A strict-correlation bound on the ground state of three electrons hopping on 8 sites of a simple cubic lattice

A finite lattice model has three spin-½ electrons, at most two per site. The sites are A (0,0,0), B (0,0,1), C (0,0,2), D (1,0,2), E (0,1,2), F (1,1,2), G (0,1,3), H (1,1,3). The softened Coulomb pair energy 500/√(r² + 4) is rounded to w = 224, 204, 189, 177, 167, 158, 134, 129 at squared distances r² = 1, 2, 3, 4, 5, 6, 10, 11. A pair on one site has w = 250. A neutralizing background, −(3/8)Σ_j w_ij, gives the rounded site energies v = A −527, B −608, C −636, D −625, E −638, F −629, G −599, H −593. With n_i counting the particles on site i, the Hamiltonian is Ĥ = T + Σ v_i n_i + W, where W is the total repulsion and T hops with amplitude −t = −30 along the bonds AB, BC, CD, CE, DF, EF, EG, FH, GH. E₀ is its lowest eigenvalue.

Bounds are rounded outwards (lower ones down, upper ones up). Gaps come from the printed numbers.

The pair energies are
    A   B   C   D   E   F   G   H
A 250 224 177 167 167 158 134 129
B     250 224 204 204 189 167 158
C         250 224 224 204 204 189
D             250 204 224 189 204
E                 250 224 224 204
F                     250 204 224
G                         250 224
H                             250

Upper bounds. Without hopping, the best configuration (list of occupied sites) is BFG, with repulsion 189 + 167 + 204 = 560 and site energy −1836, so E₀ ≤ −1276. A trial vector from diagonalizing 224 states of least |S_z| gives E₀ ≤ −1435.89, with ⟨n⟩ = A 0.20, B 0.55, C 0.42, D 0.23, E 0.45, F 0.52, G 0.29, H 0.34. Gaps are relative to the 159.89 that hopping gains.

Lower bounds. For any potential u, Ĥ = (T + Σ (v_i + u_i) n_i) + (W − Σ u_i n_i). The first part describes free fermions, and is at least the sum of its lowest filled levels, which are rounded down here. The second is classical, and is at least its minimum over the 112 configurations.
1. Take u = 0. The filled levels sum to −2·701.78 − 655.88 = −2059.44. The classical minimum is 487, at AGH. So E₀ ≥ −1572.44 (gap 85%).
2. Take u = −v, which leaves bare hopping. The filled levels sum to −2·74.62 − 43.38 = −192.62. The classical minimum is 560 − 1836 = −1276, at BFG. So E₀ ≥ −1468.62 (gap 20%).
3. Take the mean field of the trial occupations, Σ_{j≠i} w_ij ⟨n_j⟩ + 125⟨n_i⟩, rounded and shifted: u = (0, 46, 92, 100, 93, 73, 66, 54). The filled levels sum to −2·619.12 − 592.07 = −1830.31. The classical minimum is 490 − 166 = 324, at ADG. So E₀ ≥ −1506.31 (gap 44%).
4. Maximize over u, which is Kohn–Sham theory with the strictly correlated functional, and round: u = (0, 70, 114, 106, 115, 106, 67, 64). The filled levels sum to −2·599.48 − 574.13 = −1773.09. The classical minimum is 495 − 178 = 317, at ACH (tied with ADE, ADG, BDG, BEH, BFG, CDE and CEF). So E₀ ≥ −1456.09 (gap 13%).

Before u is rounded, mixtures of the free ground states and of the classical minima share one density, A 0.19, B 0.54, C 0.45, D 0.20, E 0.46, F 0.44, G 0.36, H 0.36 (uncertified). The determinant of the filled levels is itself a trial state, with energy at most −1430.0. The gap of 20.20 has two sources: the trial vector lies 3.71 above step 4's sum of levels and 16.49 above its classical minimum. Eight of the vector's likeliest configurations are
configuration | repulsion W | Σu | W − Σu above its minimum | probability
BEF | 204 + 189 + 224 = 617 | 291 | 9 | 0.068
BFG | 189 + 167 + 204 = 560 | 243 | 0 | 0.052
BEH | 204 + 158 + 204 = 566 | 249 | 0 | 0.051
BFH | 189 + 158 + 224 = 571 | 240 | 14 | 0.042
CEF | 224 + 204 + 224 = 652 | 335 | 0 | 0.033
BEG | 204 + 167 + 224 = 595 | 252 | 26 | 0.032
BCF | 224 + 189 + 204 = 617 | 290 | 10 | 0.032
BCH | 224 + 158 + 189 = 571 | 248 | 6 | 0.029

Changing the hopping, with u optimized anew and each gap relative to that hopping's gain:
t | E₀ ≥, with u = 0 | E₀ ≥, best u | E₀ ≤ | gap
5 | −1437.4 | −1300.95 | −1288.49 | 99.76%
15 | −1485.8 | −1361.15 | −1343.43 | 26%
30 | −1572.5 | −1456.09 | −1435.89 | 13%
50 | −1695.2 | −1583.84 | −1562.27 | 7.5%
100 | −2010.4 | −1904.11 | −1881.38 | 3.8%
300 | −3288.9 | −3187.41 | −3163.85 | 1.2%